A lower bound worked in full for CNCHO with C1–O at 2 Å, (4e, 4o)

The model geometry is planar Cs, with these bond lengths in Å: C1–O 1.18; C1–N 1.40; C2–N 1.18; C1–H 1.11. Angles: C1–N–C2 180°, O–C1–N 125°, H–C1–N 111°. From there C1–O is set to 2 Å, the pieces moving rigidly. H is the Coulomb Hamiltonian of 4 electrons in the 4 natural orbitals of a ¹A′ CASSCF/cc-pVDZ solution, with 12 inner orbitals (11 a′, 1 a″) kept full.

Orbitals (Cs labels; main atomic weights):
1 (a′): σ(C1–O); O 2p 54%, C1 2p 30%
2 (a″): π(C1–O); O 2p 59%, C1 2p 38%
3 (a″): π*(C1–O); C1 2p 52%, O 2p 41%
4 (a′): σ*(C1–O); O 2p 45%, C1 2p 32%

With E_pq = Σ_σ a†_pσ a_qσ, and leaving out the constant energy of the nuclei and inner orbitals, H = Σ h_pq E_pq + ½ Σ (pq|rs)(E_pq E_rs − δ_qr E_ps). The integrals below, rounded to whole millihartrees (mEh), define this finite model, whose lower bounds say nothing about the continuum. Those not related to them by permutation symmetry are zero.
h₁₁ = −1936, h₂₂ = −1734, h₃₃ = −1597, h₄₄ = −1716, h₁₄ = −185, h₂₃ = −297
(11|11) = 533, (22|22) = 472, (33|33) = 459, (44|44) = 573, (11|22) = 456, (11|33) = 441, (11|44) = 543, (22|33) = 455, (22|44) = 474, (33|44) = 466
(12|12) = 26, (13|13) = 21, (14|14) = 214, (23|23) = 214, (24|24) = 25, (34|34) = 30
(11|14) = 51, (11|23) = 77, (12|13) = −2, (12|34) = 26, (13|24) = 22, (13|34) = −6, (14|22) = 73, (14|23) = 177, (14|33) = 28, (14|44) = 55, (22|23) = 107, (23|33) = 50, (23|44) = 76, (24|34) = −3

Enclose its lowest singlet energy E by a trial state and a certificate short enough to check.

Energy bounds are rounded outwards (lower ones down, upper ones up), and floors on eigenvalues and the certificate's constant are rounded down. Gaps come from the printed energies.

The determinant Φ with occupations |2200⟩ has E₀ = 2h₁₁ + 2h₂₂ + (11|11) + (22|22) + 4(11|22) − 2(12|12) = −4563. These orthogonal functions have its spin:
E₃₂²Φ/2, with coupling to Φ (23|23) = 214, lies −2h₂₂ + 2h₃₃ − (22|22) + (33|33) − 4(11|22) + 4(11|33) + 2(12|12) − 2(13|13) = 211 above it
E₄₁²Φ/2, with coupling to Φ (14|14) = 214, lies −2h₁₁ + 2h₄₄ − (11|11) + (44|44) − 4(11|22) + 4(22|44) + 2(12|12) − 2(24|24) = 554 above it
E₃₁²E₄₂²Φ/4, with coupling to Φ 0
E₃₂E₄₁Φ, with squared norm 4 and coupling to Φ −2(13|24) + 4(14|23) = 664
On Φ and these, H − E₀ has the lower triangle [0; 214, 211; 214, 0, 554; 0, 214, 214, 773; 664, 656, 656, 664, 3168]. The coefficients 1, −0.5, −0.27, 0.22, −0.08 give E ≤ −4563 − 300.0318/1.3969 ≤ −4777.78. Full CI, which is numerically exact, gives E ≤ −4798.499, so the correlation energy E₀ − E is 235.499 mEh.

On 4 electrons, H is a sum over pairs of K = (h + h′)/3 + v, where h and h′ act on the pair's two electrons and v is their repulsion. A singlet has on average 3 singlet and 3 triplet pairs. Each costs at least K's lowest eigenvalue for its spin (the D condition). The normalized pair 11 has 2×(−1936)/3 + 533 = −757.7, and 12 has (−1936 − 1734)/3 + 456 ± 26. Here are K's blocks, as rounded lower triangles, each with a floor on its eigenvalues that was proved by exact elimination.
Singlet 11, 14, 22, 23, 33, 44: [−757.7; −15.1, −460.3; 26.0, 0, −684.0; −2.8, 48.0, 11.3, −441.3; 21.0, −8.5, 214.0, −69.3, −605.7; 214.0, −9.4, 25.0, −4.2, 30.0, −571.0] ≥ −899.0
Singlet 12, 13, 24, 34: [−741.3; −24.0, −715.7; 11.3, 203.0, −651.0; 199.0, −39.7, −26.0, −608.3] ≥ −901.2
Triplet 12, 13, 24, 34: [−793.3; −20.0, −757.7; −11.3, −151.0, −701.0; −155.0, 27.7, −20.0, −668.3] ≥ −907.1
Triplet 14, 23: [−888.3; 4.0, −869.3] ≥ −889.2
So E ≥ −3×901.2 − 3×907.1 = −5424.9, a gap of 266% of the correlation energy.

Holes give the Q condition. The full shell has the Fock elements F₁₁ = −1936 + 533 + 2×456 − 26 + 2×441 − 21 + 2×543 − 214 = 1216, F₂₂ = −1734 + 472 + 2×456 − 26 + 2×455 − 214 + 2×474 − 25 = 1243, F₃₃ = −1597 + 459 + 2×441 − 21 + 2×455 − 214 + 2×466 − 30 = 1321, F₄₄ = −1716 + 573 + 2×543 − 214 + 2×474 − 25 + 2×466 − 30 = 1554, F₁₄ = 129 and F₂₃ = 171, and the energy tr(h + F) = −1649. Its 4 holes have −F for h and the same repulsion, and form 3 singlet and 3 triplet pairs.
Singlet 11, 14, 22, 23, 33, 44: [−277.7; 11.3, −166.3; 26.0, 0, −356.7; −2.8, 48.0, 70.7, −185.7; 21.0, −8.5, 214.0, −9.9, −421.7; 214.0, 17.0, 25.0, −4.2, 30.0, −463.0] ≥ −615.3
Singlet 12, 13, 24, 34: [−337.7; 18.0, −383.7; 30.0, 203.0, −433.3; 199.0, −21.0, 16.0, −462.3] ≥ −626.9
Triplet 12, 13, 24, 34: [−389.7; 22.0, −425.7; −30.0, −151.0, −483.3; −155.0, 9.0, 22.0, −522.3] ≥ −633.3
Triplet 14, 23: [−594.3; 4.0, −613.7] ≥ −614.5
So E ≥ −1649 − 3×626.9 − 3×633.3 = −5429.6, a gap of 268%.

Subtracting squares first does better. Let γ_pq = ⟨E_pq⟩ and Γ_pq,rs = Σ_στ ⟨a†_pσ a†_qτ a_sτ a_rσ⟩ = Γ_qp,sr = Γ_rs,pq in a real state, so that ⟨H⟩ = Σ h_pq γ_pq + ½ Σ (pr|qs) Γ_pq,rs. ‖B‖² is ⟨B†B⟩ summed over any spin components, P†_pq = a†_p↑a†_q↓ + a†_q↑a†_p↓ (one term if p = q), and T†_pq creates a normalized triplet pair.
s₁ = ‖E₁₄ + 0.82E₂₃ + 0.66E₃₂ + 0.43E₄₁‖² = 0.1849γ₁₁ + 0.4356γ₂₂ + 0.6724γ₃₃ + γ₄₄ + 1.1849Γ₁₄,₄₁ + 1.108Γ₂₃,₃₂ + 0.86Γ₁₁,₄₄ + 2.0252Γ₁₂,₄₃ + 2.2076Γ₁₃,₄₂ + 1.0824Γ₂₂,₃₃
s₂ = ‖T†₁₄‖² = 3 − 1.5γ₁₁ − 1.5γ₄₄ + 0.5Γ₁₄,₁₄ − 0.5Γ₁₄,₄₁
s₃ = ‖P†₂₂ + 0.53P†₂₃ + 0.45P†₃₃‖² = 1.7643 − 1.2809γ₂₂ − 0.4834γ₃₃ − 1.537γ₂₃ + 0.5Γ₂₂,₂₂ + 0.2809Γ₂₃,₂₃ + 0.2809Γ₂₃,₃₂ + 0.10125Γ₃₃,₃₃ + 1.06Γ₂₂,₂₃ + 0.45Γ₂₂,₃₃ + 0.477Γ₂₃,₃₃
s₄ = ‖P†₁₁ + 0.38P†₂₂ + 0.35P†₄₄ + 0.19P†₃₃‖² = 1.303 − γ₁₁ − 0.1444γ₂₂ − 0.0361γ₃₃ − 0.1225γ₄₄ + 0.5Γ₁₁,₁₁ + 0.0722Γ₂₂,₂₂ + 0.01805Γ₃₃,₃₃ + 0.06125Γ₄₄,₄₄ + 0.38Γ₁₁,₂₂ + 0.19Γ₁₁,₃₃ + 0.35Γ₁₁,₄₄ + 0.0722Γ₂₂,₃₃ + 0.133Γ₂₂,₄₄ + 0.0665Γ₃₃,₄₄
s₅ = ‖E₁₄ − 0.32E₃₃ + 0.31E₄₁ + 0.28E₃₂‖² = 0.0961γ₁₁ + 0.0784γ₂₂ + 0.1024γ₃₃ + γ₄₄ − 0.1792γ₂₃ + 1.0961Γ₁₄,₄₁ + 0.0784Γ₂₃,₃₂ + 0.1024Γ₃₃,₃₃ + 0.62Γ₁₁,₄₄ + 0.56Γ₁₂,₄₃ + 0.1736Γ₁₃,₄₂ − 0.8384Γ₁₃,₄₃ − 0.1792Γ₂₃,₃₃
s₆ = ‖P†₁₂ + 0.46P†₃₄‖² = 2.4232 − γ₁₁ − γ₂₂ − 0.2116γ₃₃ − 0.2116γ₄₄ + Γ₁₂,₁₂ + Γ₁₂,₂₁ + 0.2116Γ₃₄,₃₄ + 0.2116Γ₃₄,₄₃ + 0.92Γ₁₂,₃₄ + 0.92Γ₁₂,₄₃
s₇ = ‖E₁₄ + 0.54E₂₂ + 0.39E₄₁ − 0.76‖² = 0.5776 + 0.1521γ₁₁ − 0.5292γ₂₂ + γ₄₄ − 2.1128γ₁₄ + 1.1521Γ₁₄,₄₁ + 0.2916Γ₂₂,₂₂ + 0.78Γ₁₁,₄₄ + 1.5012Γ₁₂,₄₂
s₈ = ‖E₁₃ + 0.67E₃₄ + 0.33E₂₁‖² = 0.1089γ₁₁ + γ₃₃ + 0.4489γ₄₄ + 0.1089Γ₁₂,₂₁ + Γ₁₃,₃₁ + 0.4489Γ₃₄,₄₃ + 0.66Γ₁₁,₂₃ + 0.4422Γ₁₃,₂₄ + 1.34Γ₁₄,₃₃
s₉ = ‖E₃₄ − 0.9E₁₃ + 0.68E₂₁‖² = 0.4624γ₁₁ + 0.81γ₃₃ + γ₄₄ + 0.4624Γ₁₂,₂₁ + 0.81Γ₁₃,₃₁ + Γ₃₄,₄₃ − 1.224Γ₁₁,₂₃ + 1.36Γ₁₃,₂₄ − 1.8Γ₁₄,₃₃

In ⟨H⟩ − 141s₁ − 50.5s₂ − 71.8s₃ − 50s₄ − 43s₅ − 24.5s₆ − 27s₇ − 15s₈ − 4s₉, these coefficients change:
constant: −3×50.5 − 1.7643×71.8 − 1.303×50 − 2.4232×24.5 − 0.5776×27 ≥ −418.3
γ₁₁: −1936 − 0.1849×141 + 1.5×50.5 + 50 − 0.0961×43 + 24.5 − 0.1521×27 − 0.1089×15 − 0.4624×4 ≈ −1823.54
γ₂₂: −1734 − 0.4356×141 + 1.2809×71.8 + 0.1444×50 − 0.0784×43 + 24.5 + 0.5292×27 ≈ −1660.81
γ₃₃: −1597 − 0.6724×141 + 0.4834×71.8 + 0.0361×50 − 0.1024×43 + 0.2116×24.5 − 15 − 0.81×4 ≈ −1672.75
γ₄₄: −1716 − 141 + 1.5×50.5 + 0.1225×50 − 43 + 0.2116×24.5 − 27 − 0.4489×15 − 4 ≈ −1850.67
γ₁₄: −370 + 2.1128×27 ≈ −312.95
γ₂₃: −594 + 1.537×71.8 + 0.1792×43 ≈ −475.94
Γ₁₁,₁₁: 266.5 − 0.5×50 = 241.5
Γ₁₂,₁₂: 456 − 24.5 = 431.5
Γ₁₂,₂₁: 26 − 24.5 − 0.1089×15 − 0.4624×4 ≈ −1.98
Γ₁₃,₃₁: 21 − 15 − 0.81×4 = 2.76
Γ₁₄,₁₄: 543 − 0.5×50.5 = 517.75
Γ₁₄,₄₁: 214 − 1.1849×141 + 0.5×50.5 − 1.0961×43 − 1.1521×27 ≈ −6.06
Γ₂₂,₂₂: 236 − 0.5×71.8 − 0.0722×50 − 0.2916×27 ≈ 188.62
Γ₂₃,₂₃: 455 − 0.2809×71.8 ≈ 434.83
Γ₂₃,₃₂: 214 − 1.108×141 − 0.2809×71.8 − 0.0784×43 ≈ 34.23
Γ₃₃,₃₃: 229.5 − 0.10125×71.8 − 0.01805×50 − 0.1024×43 ≈ 216.92
Γ₃₄,₃₄: 466 − 0.2116×24.5 ≈ 460.82
Γ₃₄,₄₃: 30 − 0.2116×24.5 − 0.4489×15 − 4 ≈ 14.08
Γ₄₄,₄₄: 286.5 − 0.06125×50 ≈ 283.44
Γ₁₁,₂₂: 26 − 0.38×50 = 7
Γ₁₁,₂₃: −4 − 0.66×15 + 1.224×4 ≈ −9
Γ₁₁,₃₃: 21 − 0.19×50 = 11.5
Γ₁₁,₄₄: 214 − 0.86×141 − 0.35×50 − 0.62×43 − 0.78×27 = 27.52
Γ₁₂,₃₄: 44 − 0.92×24.5 = 21.46
Γ₁₂,₄₂: 146 − 1.5012×27 ≈ 105.47
Γ₁₂,₄₃: 354 − 2.0252×141 − 0.56×43 − 0.92×24.5 ≈ 21.83
Γ₁₃,₂₄: 52 − 0.4422×15 − 1.36×4 ≈ 39.93
Γ₁₃,₄₂: 354 − 2.2076×141 − 0.1736×43 ≈ 35.26
Γ₁₃,₄₃: 56 + 0.8384×43 ≈ 92.05
Γ₁₄,₃₃: −12 − 1.34×15 + 1.8×4 = −24.9
Γ₂₂,₂₃: 214 − 1.06×71.8 ≈ 137.89
Γ₂₂,₃₃: 214 − 1.0824×141 − 0.45×71.8 − 0.0722×50 ≈ 25.46
Γ₂₂,₄₄: 25 − 0.133×50 = 18.35
Γ₂₃,₃₃: 100 − 0.477×71.8 + 0.1792×43 ≈ 73.46
Γ₃₃,₄₄: 30 − 0.0665×50 ≈ 26.68
Sharing each, unrounded, among its equal moments gives new integrals, and a new K.
Singlet 11, 14, 22, 23, 33, 44: [−732.70; −1.64, −713.05; 7.00, 0, −729.98; −6.37, 48.00, −14.68, −642.13; 11.50, −17.61, 25.46, −60.24, −681.32; 27.52, 4.02, 18.35, −4.24, 26.68, −666.91] ≥ −743.25
Singlet 12, 13, 24, 34: [−731.94; −4.32, −721.67; 0.57, 37.60, −671.50; 21.64, −12.13, −6.32, −699.58] ≥ −743.26
Triplet 12, 13, 24, 34: [−727.97; −0.32, −727.19; −0.57, 2.33, −721.50; −0.18, 0.13, −0.32, −727.74] ≥ −728.17
Triplet 14, 23: [−700.93; 4.00, −710.59] ≥ −712.04
So E ≥ −418.3 − 3×743.26 − 3×728.17 = −4832.59, a gap of 14%, and with the short trial state −4832.59 ≤ E ≤ −4777.78.

What each square buys, with the weights optimized afresh each time:
square | E ≥ with those up to it | E ≥ with all but it
s₁ | −4988.3 | −5349
s₂ | −4934.9 | −4887.0
s₃ | −4902.6 | −4911.0
s₄ | −4891.1 | −4860.0
s₅ | −4875.8 | −4861.2
s₆ | −4856.5 | −4862.6
s₇ | −4847.9 | −4854.7
s₈ | −4837.1 | −4847.9
s₉ | −4831.9 | −4837.1

A semidefinite program over all squares of aa, a†a† and a†a (DQG) certifies −4805.64 (a gap of 3.0%, in 0.06 s). Adding T1 and T2′, the sums of two squares of cubic operators whose three-electron terms cancel, gives −4800.157 (a gap of 0.70%, in 0.2 s).